Three-photon Rabi model with a Kerr term: bounds on ⟨σz⟩

A doublet (σz = ±1, σ₊ = σ₋† = |↑⟩⟨↓|) couples to an untruncated oscillator a. In units of a's quantum,
H = a†a + σz + 0.1a†²a² + 0.02(a³ + a†³)(σ₊ + σ₋).
Enclose ⟨σz⟩ in the lowest of the states that H connects to |0,↑⟩ (no quanta).

Bounds are rounded outwards (lower ones down, upper ones up), and pivots are rounded down. Widths come from the printed numbers.

a³σ₋ annihilates |0,↑⟩, and a†³σ₋ and a†³σ₊ alternately generate |0,↑⟩, |3,↓⟩, |6,↑⟩, |9,↓⟩, |12,↑⟩, …. In this chain d(n) = ⟨n|H|n⟩ and β(n) = ⟨n−1|H|n⟩², counting sites from 0.
|6j,↑⟩: d(2j) = 6j + 1 + 0.1(6j)(6j−1) = 3.6j² + 5.4j + 1, β(2j) = 0.0004(6j)(6j−1)(6j−2).
|6j+3,↓⟩: d(2j+1) = (6j+3) − 1 + 0.1(6j+3)(6j+2) = 3.6j² + 9j + 2.6, β(2j+1) = 0.0004(6j+3)(6j+2)(6j+1).
Thus d = 1, 2.6, 10, 15.2, 26.2, 35, 49.6, 62, … and β = 0, 0.0024, 0.048, 0.2016, 0.528, 1.092, 1.9584, 3.192, ….

The lowest state is a trial state for H + εσz, whose lowest level therefore obeys E(ε) ≤ E(0) + ε⟨σz⟩. So E(0) is needed from above, and E(±ε) from below. The state ψ = (100, −3) has Σψ² = 10009 and Σdψ² = 10000 + 23.4 = 10023.4, and the links subtract 2(300√0.0024) ≥ 29.3, so ⟨H⟩ ≤ (10023.4 − 29.3)/10009 ≤ 0.9986. Its own value of σz, (10000 − 9)/10009 ≈ 0.998, is no bound.

For ε = 0.05, d(2j) = 3.6j² + 5.4j + 1.05 and d(2j+1) = 3.6j² + 9j + 2.55. For any weight q > 0, a link can lower the energy by at most qψ(n)² + (β/q)ψ(n−1)², by a completed square. So H ≥ diag R, with R(n) = d(n) − q(n) − β(n+1)/q(n+1) and q(0) = 0. The weights q(2j) = 0.1(6j)(6j−1) and q(2j+1) = 0.1(6j+3)(6j+2) give
R(2j) = 3.6j² + 5.4j + 1.05 − 0.1(6j)(6j−1) − 0.004(6j+1) = 5.976j + 1.046,
R(2j+1) = 3.6j² + 9j + 2.55 − 0.1(6j+3)(6j+2) − 0.004(6j+4) = 5.976j + 1.934.
Beyond site 3, R(n) ≥ R(4) = 12.998 ≥ x = 1.0482, so there the pivots of H − x, eliminated inwards by p(n) = d(n) − x − β(n+1)/p(n+1), are at least q(n). From q(4) = 13.2, rounding down:
p(3): 14.1018 − 0.528/13.2 → 14.0618
p(2): 9.0018 − 0.2016/14.0618 → 8.9874
p(1): 1.5018 − 0.048/8.9874 → 1.4964
p(0): 0.0018 − 0.0024/1.4964 → 0.0001
All are positive, so E(0.05) ≥ 1.0482.

For ε = −0.05, d(2j) = 3.6j² + 5.4j + 0.95 and d(2j+1) = 3.6j² + 9j + 2.65. The same q gives R(2j) = 5.976j + 0.946 and R(2j+1) = 5.976j + 2.034. Beyond site 3, R(n) ≥ R(4) = 12.898 ≥ x = 0.9484, and from q(4) = 13.2:
p(3): 14.3016 − 0.528/13.2 → 14.2616
p(2): 9.0016 − 0.2016/14.2616 → 8.9874
p(1): 1.7016 − 0.048/8.9874 → 1.6962
p(0): 0.0016 − 0.0024/1.6962 → 0.0001
So E(−0.05) ≥ 0.9484.

Hence ⟨σz⟩ ≥ (1.0482 − 0.9986)/0.05 = 0.992 and ⟨σz⟩ ≤ (0.9986 − 0.9484)/0.05 = 1.004 (which is trivial). With more digits in the energies:
last site kept | ε | lower | upper | width/range of σz
1 | ±0.1 | 0.99766 | 0.99846 | 4.0e-4
1 | ±0.01 | 0.9965 | 0.9997 | 0.0016
1 | ±0.001 | 0.982 | 1.014 | 0.016
3 | ±0.1 | 0.99784 | 0.99833 | 2.5e-4
3 | ±0.01 | 0.998093 | 0.998142 | 2.5e-5
3 | ±0.001 | 0.9981152 | 0.9981202 | 2.5e-6
5 | ±0.1 | 0.99784 | 0.99833 | 2.5e-4
5 | ±0.01 | 0.998093 | 0.998142 | 2.5e-5
5 | ±0.001 | 0.9981152 | 0.9981202 | 2.5e-6

The curvature −E″(0) ≈ 0.0047 adds about 0.0047|ε| to the width at small ε, while errors in the energies are divided by |ε|. From the row with last site 5 and ε = ±0.001, 0.9981152 ≤ ⟨σz⟩ ≤ 0.9981202.